Lowest energy at 4 flux quanta per cell in an oblique lattice with plane group p2

A spinless charge in the infinite plane has H = (−i∇ − A)² + V, with

V = −0.4 C₁ + 0.3 C₂
C₁ = cos y
C₂ = cos(x + y)

The coordinates are the phases bᵢ·r of the cell's reciprocal basis, so ∇² = ∂x² + 0.5∂x∂y + 2∂y², with energies in units of ħ²b₁²/2m. Reciprocal vectors G = (h, j) have integer entries, and |G|² = h² + 0.5hj + 2j². Lengths are in units of 1/b₁. The field B = curl A is uniform, and B times the cell's area is 2π × 4. Bound the bottom E₀ of the spectrum.

Bounds are rounded outwards (lower ones down, upper ones up) unless marked ≈, and the factors exp(−X/2) and √(1 − exp(−X)) below are rounded up. Percentages come from the printed numbers.

The cell's area is 4π²/√1.9375, so B ≈ 0.8861372, and without V the Landau levels are (2n + 1)B. Term by term, V ≥ v = −(0.4×1 + 0.3×1) = −0.7. Hence E₀ ≥ B + v ≥ 0.186. By the diamagnetic inequality, E₀ is also at least its value with no field, which plane waves put above −0.053. To mix the two, let K = (−i∇ − A)² ≥ B and write H = 0.8K + (0.2K + V). The bracket is at least the bottom of −0.2∇² + V, which plane waves put above −0.238. So E₀ ≥ 0.8B − 0.238 ≥ 0.470, better than either.

Let P project on the lowest Landau level. It turns a wave exp(iG·r) into exp(−X/2) times a unitary, with X = |G|²/2B. These are the waves of V and V²:

wave | G² | sum of coefficients' sizes ≤ | X | exp(−X/2) ≤
C₁ | 2 | 1 | 1.13 | 0.569
C₂ | 3.5 | 1 | 1.975 | 0.373
C₃ = cos x | 1 | 1 | 0.564 | 0.755
C₄ = cos 2y | 8 | 1 | 4.51 | 0.105
C₅ = cos(x + 2y) | 10 | 1 | 5.64 | 0.060
C₆ = cos(2x + 2y) | 14 | 1 | 7.90 | 0.020

So ‖PVP‖ ≤ 0.4×0.569 + 0.3×0.373 = 0.3395. Each wave leaks out of the level with amplitude √(1 − exp(−X)), so the squared coupling to higher levels is at most (0.4×0.823 + 0.3×0.929)² ≤ 0.370. It's also at most ‖PV²P‖, and
V² = 0.125 − 0.12 C₃ + 0.08 C₄ − 0.12 C₅ + 0.045 C₆
makes that at most 0.125 + 0.12×0.755 + 0.08×0.105 + 0.12×0.06 + 0.045×0.02 ≤ 0.233. The two blocks of H are at least B − 0.3395 ≥ 0.5466 and 3B + v ≥ 1.9584. The 2×2 matrix with that diagonal and squared coupling 0.233 gives E₀ ≥ 0.397, which is no improvement. From above, the level's Gaussian state damps each wave by exp(−X). Centred at (1, 0)π, where C₁ ≈ 1.00 and C₂ ≈ −1.00, it gives E₀ ≤ 0.716.

The unitaries for (1, 0) and (0, 1) commute up to exp(±2πi × 1/4), so they reduce to 4×4 clock and shift matrices, times phases exp(iθ₁) and exp(iθ₂). Now let P keep N levels. At each θ, Ritz's method gives an upper bound. Any E < (2N + 1)B + v is a lower one if no eigenvalue falls below it on subtracting [PV²P − (PVP)²]/[(2N + 1)B + v − E] (Schur). The best state's energy is stationary in θ, so a grid of half-spacing δ misses it by at most ½Σ|V(G)|(|h| + |j|)²δ² ≈ 0.800δ², an allowance that the lower bounds include.

N | (2N + 1)B + v | E₀ ≥ | E₀ ≤ | width/(B − E₀) | allowance for θ | time
1 | 1.96 | 0.557 | 0.633 | 27% | 0.0015 | 0.2 s
2 | 3.73 | 0.595 | 0.620 | 8.8% | 0.00017 | 0.4 s
4 | 7.28 | 0.6025 | 0.6047 | 0.78% | 1.9×10⁻⁵ | 0.7 s
8 | 14.36 | 0.602902 | 0.602942 | 0.014% | 1.9×10⁻⁵ | 1.2 s
20 | 35.63 | 0.602904 | 0.602924 | 0.0071% | 1.9×10⁻⁵ | 5.5 s

So 0.602904 ≤ E₀ ≤ 0.602924, and the lattice lowers the energy by between 0.283213 and 0.283234. The lowest level's upper bound alone finds 89% of the proved 0.283213. At other fields:

flux quanta | B | E₀ | B − E₀
0 | 0 | [−0.053, −0.052] | [0.052, 0.053]
2 | 0.4431 | [0.262, 0.264] | [0.179, 0.182]
4 | 0.8861372 | [0.602904, 0.602924] | [0.283213, 0.283234]
8 | 1.7723 | [1.356, 1.358] | [0.414, 0.417]